Lehmann's and Ritz's bounds from two functions for a linear rotor in an axial field

(a) A linear rotor has H = L² + V with V = (1/2) cos θ − (1/4) cos²θ, in units of its rotational constant. E₀ < E₁ < … are its levels with L_z = 1. Enclose E₀ and E₁ with 2 × 2 matrices.
(b) As in (a), with V = (1/2) cos θ − 2 cos²θ.
(c) As in (a), with V = (1/2) cos θ − 4 cos²θ.

Bounds, including those on roots, are rounded outwards (lower ones down, upper ones up). Percentage gaps come from the rounded numbers as printed.

(a) Writing ψ = f(θ) sin θ e^(iϕ) turns H into −∇² + V on f, where ∇²f = f″ + 3f′ cot θ, with weight sin³θ, and V gains the constant 2. With c = cos θ ∈ [−1, 1] and the constant 2 included, V = −c²/4 + c/2 + 2.

Without V, level n is n(n + 3). Since
  V − 5/4 = −c²/4 + c/2 + 3/4 = (c + 1)(3/4 − c/4) ≥ 0
min–max gives E₂ ≥ 10 + 5/4 = 45/4.

Put K = H − 45/4, and take χ₁ = 1 and χ₂ = c. Then Kχ₁ = −c²/4 + c/2 − 37/4 and Kχ₂ = −c³/4 + c²/2 − 21c/4. Averaging over the normalized measure, ⟨cⁿ⁺²⟩/⟨cⁿ⟩ = (n + 1)/(n + 5) and odd moments vanish, so ⟨c²⟩ = 1/5, ⟨c⁴⟩ = 3/35 and ⟨c⁶⟩ = 1/21. Then
  A₁₁ = (χ₁, Kχ₁) = ⟨−c²/4 + c/2 − 37/4⟩ = −1/20 − 37/4 = −93/10
  A₁₂ = (χ₁, Kχ₂) = ⟨−c³/4 + c²/2 − 21c/4⟩ = 1/10
  A₂₂ = (χ₂, Kχ₂) = ⟨−c⁴/4 + c³/2 − 21c²/4⟩ = −3/140 − 21/20 = −15/14
  B₁₁ = (Kχ₁, Kχ₁) = ⟨c⁴/16 − c³/4 + 39c²/8 − 37c/4 + 1369/16⟩ = 3/560 + 39/40 + 1369/16 = 3029/35
  B₁₂ = (Kχ₁, Kχ₂) = ⟨c⁵/16 − c⁴/4 + 31c³/8 − 29c²/4 + 777c/16⟩ = −3/140 − 29/20 = −103/70
  B₂₂ = (Kχ₂, Kχ₂) = ⟨c⁶/16 − c⁵/4 + 23c⁴/8 − 21c³/4 + 441c²/16⟩ = 1/336 + 69/280 + 441/80 = 121/21
and the overlaps are S = [[1, 0], [0, 1/5]]. A is negative definite, with determinant 1742/175.

Write E = 45/4 − s. Ritz's det(A + sS) = 0 is 35s² − 513s + 1742 = 0, with roots of at least 9.31264 and 5.3445. Lehmann's det(B + sA) = 0 is 146328s² − 2146434s + 7298353 = 0, with roots of at most 9.31313 and 5.35553. The latter is Ritz's method for 1/K on the vectors Kχ, and gives lower bounds on E₀ and E₁, since K has no third negative level.

So 1.93687 ≤ E₀ ≤ 1.93736 and 5.89447 ≤ E₁ ≤ 5.90550, gaps of 0.012% and 0.28% of the numerical spacing. The uncertified numerical values are 1.936908 and 5.895895.

(b) With c = cos θ ∈ [−1, 1] and the constant 2 included, V = −2c² + c/2 + 2.

Without V, level n is n(n + 3). Since
  V + 1/2 = −2c² + c/2 + 5/2 = (c + 1)(5/2 − 2c) ≥ 0
min–max gives E₂ ≥ 10 − 1/2 = 19/2.

Put K = H − 19/2, and take χ₁ = 1 and χ₂ = c. Then Kχ₁ = −2c² + c/2 − 15/2 and Kχ₂ = −2c³ + c²/2 − 7c/2. Averaging over the normalized measure, ⟨cⁿ⁺²⟩/⟨cⁿ⟩ = (n + 1)/(n + 5) and odd moments vanish, so ⟨c²⟩ = 1/5, ⟨c⁴⟩ = 3/35 and ⟨c⁶⟩ = 1/21. Then
  A₁₁ = (χ₁, Kχ₁) = ⟨−2c² + c/2 − 15/2⟩ = −2/5 − 15/2 = −79/10
  A₁₂ = (χ₁, Kχ₂) = ⟨−2c³ + c²/2 − 7c/2⟩ = 1/10
  A₂₂ = (χ₂, Kχ₂) = ⟨−2c⁴ + c³/2 − 7c²/2⟩ = −6/35 − 7/10 = −61/70
  B₁₁ = (Kχ₁, Kχ₁) = ⟨4c⁴ − 2c³ + 121c²/4 − 15c/2 + 225/4⟩ = 12/35 + 121/20 + 225/4 = 877/14
  B₁₂ = (Kχ₁, Kχ₂) = ⟨4c⁵ − 2c⁴ + 89c³/4 − 11c²/2 + 105c/4⟩ = −6/35 − 11/10 = −89/70
  B₂₂ = (Kχ₂, Kχ₂) = ⟨4c⁶ − 2c⁵ + 57c⁴/4 − 7c³/2 + 49c²/4⟩ = 4/21 + 171/140 + 49/20 = 811/210
and the overlaps are S = [[1, 0], [0, 1/5]]. A is negative definite, with determinant 1203/175.

Write E = 19/2 − s. Ritz's det(A + sS) = 0 is 35s² − 429s + 1203 = 0, with roots of at least 7.914 and 4.343. Lehmann's det(B + sA) = 0 is 25263s² − 311800s + 883118 = 0, with roots of at most 7.939 and 4.4033.

So 1.5610 ≤ E₀ ≤ 1.5860 and 5.0967 ≤ E₁ ≤ 5.1570, gaps of 0.70% and 1.7% of the numerical spacing. The uncertified numerical values are 1.56526 and 5.13321.

(c) With c = cos θ ∈ [−1, 1] and the constant 2 included, V = −4c² + c/2 + 2.

Without V, level n is n(n + 3). Since
  V + 5/2 = −4c² + c/2 + 9/2 = (c + 1)(9/2 − 4c) ≥ 0
min–max gives E₂ ≥ 10 − 5/2 = 15/2.

Put K = H − 15/2, and take χ₁ = 1 and χ₂ = c. Then Kχ₁ = −4c² + c/2 − 11/2 and Kχ₂ = −4c³ + c²/2 − 3c/2. Averaging over the normalized measure, ⟨cⁿ⁺²⟩/⟨cⁿ⟩ = (n + 1)/(n + 5) and odd moments vanish, so ⟨c²⟩ = 1/5, ⟨c⁴⟩ = 3/35 and ⟨c⁶⟩ = 1/21. Then
  A₁₁ = (χ₁, Kχ₁) = ⟨−4c² + c/2 − 11/2⟩ = −4/5 − 11/2 = −63/10
  A₁₂ = (χ₁, Kχ₂) = ⟨−4c³ + c²/2 − 3c/2⟩ = 1/10
  A₂₂ = (χ₂, Kχ₂) = ⟨−4c⁴ + c³/2 − 3c²/2⟩ = −12/35 − 3/10 = −9/14
  B₁₁ = (Kχ₁, Kχ₁) = ⟨16c⁴ − 4c³ + 177c²/4 − 11c/2 + 121/4⟩ = 48/35 + 177/20 + 121/4 = 2833/70
  B₁₂ = (Kχ₁, Kχ₂) = ⟨16c⁵ − 4c⁴ + 113c³/4 − 7c²/2 + 33c/4⟩ = −12/35 − 7/10 = −73/70
  B₂₂ = (Kχ₂, Kχ₂) = ⟨16c⁶ − 4c⁵ + 49c⁴/4 − 3c³/2 + 9c²/4⟩ = 16/21 + 21/20 + 9/20 = 95/42
and the overlaps are S = [[1, 0], [0, 1/5]]. A is negative definite, with determinant 101/25.

Write E = 15/2 − s. Ritz's det(A + sS) = 0 is 35s² − 333s + 707 = 0, with roots of at least 6.316 and 3.198. Lehmann's det(B + sA) = 0 is 14847s² − 147216s + 332422 = 0, with roots of at most 6.438 and 3.479.

So 1.062 ≤ E₀ ≤ 1.184 and 4.021 ≤ E₁ ≤ 4.302, gaps of 3.9% and 9.0% of the numerical spacing. The uncertified numerical values are 1.0991 and 4.2331.